The order of the levels of the Morse potential

In the continuum in three dimensions, H = −∇² + V(r) (ħ = 1, mass ½), with V(r) = 300(12e^(−2r) − 2e^(−r)). A level's label starts with its number of radial nodes plus one. In what order do the lowest levels come, and how short a proof does each step have?

Bounds are rounded outwards (lower ones down, upper ones up), and each staircase's heights away from the curve that it bounds, sometimes with an extra margin. Gaps between levels come from the printed numbers.

At a fixed energy ε, the reduced radial function obeys w″ = Qw, with Q = ℓ(ℓ + 1)/r² + (V − ε). By Sturm's theorem its zeros count the sector's levels below ε, and raising Q can only remove zeros. So a staircase above Q can prove that one level is below ε, and a staircase below Q that the next is above. The table lists consecutive levels from a validated integration, with the running number of states, not counting spin. It then gives the gap to the next level, between the middles of their intervals and relative to the lower one's binding energy, a separating ε, and the fewest steps found for the two staircases, with at most 60 each and round radii.

level | E between | states | gap | ε | steps
1s | −20.251 and −20.249 | 1 | 1.5% | – | none found
1p | −19.951 and −19.950 | 4 | 3.0% | – | none found
1d | −19.356 and −19.355 | 9 | 4.6% | −18.9 | 29 + 23
1f | −18.474 and −18.473 | 16 | 6.3% | −17.9 | 23 + 15
1g | −17.32 and −17.31 | 25 | 8.2% | −16.6 | 18 + 12
1h | −15.90 and −15.89 | 36 | 10% | −15.1 | 16 + 9
1i | −14.25 and −14.24 | 49 | 13% | −13.3 | 14 + 8
1j | −12.373 and −12.372 | 64 | 0.99% | – | none found
2s | −12.251 and −12.249 | 65 | – | – | –

Two of these pairs of staircases are written out below. On a step of height ±k², let a be k times its length. Then y = w′/w becomes k(y + k tanh a)/(k + y tanh a) for +k², and k(y − k tan a)/(k + y tan a) for −k². w starts at zero, and the last step adds a zero if it's entered with y < −k. A wall is an infinitely high step, which starts w at zero or ends the count. Each row gives the radius where a step ends, its height (proved in interval arithmetic), a, the new y and the zeros so far. The proof itself uses unrounded a and y.

For 1h < −15.1, Q = 30/r² + 15.1 − 600e^(−r) + 3600e^(−2r), and a staircase above Q must give at least one zero:
r | height | a | y | zeros
1.65 | wall | – | ∞ | 0
1.9 | 43.67 | 1.652 | 7.112 | 0
2.05 | 14.21 | 0.5654 | 4.599 | 0
2.15 | 4.66 | 0.2159 | 3.481 | 0
2.25 | 0.55 | 0.07416 | 2.624 | 0
2.35 | −2.22 | 0.1490 | 1.899 | 0
2.45 | −3.94 | 0.1985 | 1.257 | 0
2.7 | −4.84 | 0.5500 | −0.06764 | 0
2.8 | −4.24 | 0.2059 | −0.5012 | 0
2.9 | −3.44 | 0.1855 | −0.8945 | 0
3 | −2.51 | 0.1584 | −1.261 | 0
3.1 | −1.5 | 0.1225 | −1.617 | 0
3.3 | 0.63 | 0.1587 | −2.197 | 0
3.5 | 2.72 | 0.3298 | −2.903 | 0
4 | 7.2 | 1.342 | −9.973 | 0
∞ | 15.4 | – | k ≈ 3.924 | 1

For 1i > −15.1, Q = 42/r² + 15.1 − 600e^(−r) + 3600e^(−2r), and a staircase below Q must give no zeros:
r | height | a | y | zeros
1.95 | 13.65 | 7.204 | 3.695 | 0
2.15 | 3.14 | 0.3544 | 2.514 | 0
2.3 | −0.93 | 0.1447 | 1.720 | 0
2.8 | −3.4 | 0.9220 | −0.3189 | 0
2.95 | −2.72 | 0.2474 | −0.7732 | 0
3.1 | −1.62 | 0.1909 | −1.155 | 0
3.3 | −0.26 | 0.1020 | −1.571 | 0
3.6 | 1.72 | 0.3934 | −1.958 | 0
∞ | 4.63 | – | k ≈ 2.152 | 0

For 1i < −13.3, Q = 42/r² + 13.3 − 600e^(−r) + 3600e^(−2r), and a staircase above Q must give at least one zero:
r | height | a | y | zeros
1.75 | wall | – | ∞ | 0
2 | 31.47 | 1.402 | 6.332 | 0
2.15 | 8.54 | 0.4383 | 3.981 | 0
2.25 | 1.35 | 0.1162 | 2.947 | 0
2.35 | −1.65 | 0.1285 | 2.146 | 0
2.45 | −3.57 | 0.1889 | 1.466 | 0
2.75 | −4.67 | 0.6483 | −0.1131 | 0
2.9 | −3.82 | 0.2932 | −0.7156 | 0
3 | −2.98 | 0.1726 | −1.096 | 0
3.2 | −1.07 | 0.2069 | −1.688 | 0
3.4 | 0.92 | 0.1918 | −2.260 | 0
3.7 | 3.74 | 0.5802 | −3.212 | 0
4.6 | 9.62 | 2.791 | 4.802 | 1
∞ | 13.77 | – | k ≈ 3.711 | 1

For 1j > −13.3, Q = 56/r² + 13.3 − 600e^(−r) + 3600e^(−2r), and a staircase below Q must give no zeros:
r | height | a | y | zeros
2 | 12.03 | 6.937 | 3.468 | 0
2.2 | 2.58 | 0.3212 | 2.375 | 0
2.35 | −1.04 | 0.1530 | 1.632 | 0
2.9 | −3.15 | 0.9762 | −0.4208 | 0
3.1 | −2.16 | 0.2939 | −0.9478 | 0
3.3 | −0.6 | 0.1549 | −1.321 | 0
3.6 | 1.2 | 0.3286 | −1.577 | 0
∞ | 3.91 | – | k ≈ 1.977 | 0